Entropy of the hard-core lattice gas on the edge-decorated triangular lattice

The infinite edge-decorated triangular lattice has sites A, B, C and D in each cell (x,y). The bonds are A–B, A–B(−1,0), B–C, B–C(1,−1), B–D, B–D(0,−1) and their translates, where a bare letter means cell 0. Each site holds n = 0 or 1 particles. The Boltzmann weight has a factor (1 − nᵢnⱼ) for each bond. Z sums these weights on a box of N sites with free boundaries. Bound p = lim (ln Z)/N, the entropy per site.

Bounds are rounded outwards (lower ones down, upper ones up). Gaps and percentages come from the printed numbers.

Give the states 0, 1 independent probabilities (1/2, 1/2) on A, C and D; (1, 0) on B, which breaks no exclusion. No state has an entropy above p, so p ≥ 0.5198.

Order the sites by y, then x, then letter, and write the weight as a product of one factor W per site, which depends on that site and on a few earlier ones, its shield. Summing over the last site turns its W into a number R(shield), and so on backwards, so each site multiplies Z by between min R and max R. Moving a positive factor from some sites in one W to their translates in another leaves p unchanged, and can make R more even. Each site is numbered 0, and its shield 1, 2, … is the first k of its list, but always includes those before the semicolon, with which it interacts.
A: B(−1,0); C(1,−1), D(0,−1), D(−1,0), C(2,−1), D(1,−1), C(3,−1), D(2,−1), C(−1,0), D(−2,0)
B: A, C(1,−1), D(0,−1); D(−1,0), C(2,−1), D(1,−1), C(3,−1), D(2,−1), C(−1,0), D(−2,0)
C: B; D(−1,0), C(−1,0), D(−2,0), C(2,−1), D(1,−1), C(−2,0), D(−3,0), C(3,−1), D(2,−1)
D: B; C, D(−1,0), C(2,−1), D(1,−1), C(3,−1), D(2,−1), C(−1,0), D(−2,0), C(4,−1)
States that break an exclusion within the shield cannot occur, and are left out.

With nothing moved, only the sites that interact with site 0 matter.
A: W = (1 − n₀n₁), so R(0) = 2, R(1) = 1.
B: W = (1 − n₀n₁)(1 − n₀n₂)(1 − n₀n₃), so R(000) = 2, and otherwise R = 1.
C: W = (1 − n₀n₁), so R(0) = 2, R(1) = 1.
D: W = (1 − n₀n₁), so R(0) = 2, R(1) = 1.
Hence 1 × 1 × 1 × 1 ≤ e^(4p) ≤ 2 × 2 × 2 × 2, and 0.000 ≤ p ≤ 0.694.

At k = 1, move factors from 1 of A to 0 of B; 1 of B to 0 of A; 2 of B to 0 of C; 3 of B to 0 of D; 1 of C to 0 of B and 1 of D to 0 of B.
A: W = (1 − n₀n₁) · (45/23)^n₁ · (47/49)^n₀, so R(0) = 1 + 47/49 = 96/49, R(1) = 45/23.
B: W = (1 − n₀n₁)(1 − n₀n₂)(1 − n₀n₃) · (23/45)^(3n₀) · (49/47)^(n₁ + n₂ + n₃), so R(000) = 1 + 0.134 = 1.134, R(001) = R(010) = R(100) = 1.043, R(011) = R(101) = R(110) = 1.087, R(111) = 1.133.
C: W = (1 − n₀n₁) · (47/49)^n₀ · (45/23)^n₁, so R(0) = 1 + 47/49 = 96/49, R(1) = 45/23.
D: W = (1 − n₀n₁) · (47/49)^n₀ · (45/23)^n₁, so R(0) = 1 + 47/49 = 96/49, R(1) = 45/23.
Hence, rounding outwards, 45/23 × 1.042 × 45/23 × 45/23 ≤ e^(4p) ≤ 96/49 × 1.134 × 96/49 × 96/49, and 0.513 ≤ p ≤ 0.536.

Next, arbitrary moved factors are optimized for each side separately, the lower one by a local search. The upper bound is then the Markov entropy decomposition, which replaces the entropy per site by that of a site given its shield. Gaps are relative to Δ ≈ 0.524, the midpoint of the best bounds.
k | shield states | p ≥ | p ≤ | gap/Δ | time
1 | 14 | 0.519 | 0.536 | 3.2% | 0.2 s
2 | 19 | 0.5202 | 0.5282 | 1.5% | 0.2 s
3 | 30 | 0.52379 | 0.52420 | 0.078% | 0.2 s
4 | 56 | 0.52380 | 0.52420 | 0.076% | 0.2 s
6 | 224 | 0.523927 | 0.523939 | 0.0023% | 0.4 s
8 | 896 | 0.5239288 | 0.5239356 | 0.0013% | 1 s
10 | 3,456 | 0.52393094 | 0.52393117 | 4.4×10⁻⁵% | 26 s

The table's lower bounds first beat the product state's at k = 2. The Bethe approximation, 0.5239288, lies 0.00041% of Δ below the best lower bound. At k = 6, the upper bound is 0.694 with nothing moved, 0.5357 with one-site factors, 0.52764 with pairs, 0.524082 with triples, 0.523996 with four-site factors and 0.523939 with all.

The local distribution that attains the k = 10 upper bound has, uncertified, ⟨nᵢ⟩ = 0.367, against 0.375 in the product state. With an added weight w^(nᵢ) for each site, w = 500/501 gives p ≤ 0.52319886 and w = 501/500 gives p ≤ 0.52466427. As p is convex in ln w, with slope ⟨nᵢ⟩, chords to p ≥ 0.52393094 prove 0.36640 ≤ ⟨nᵢ⟩ ≤ 0.36704, averaged over sites.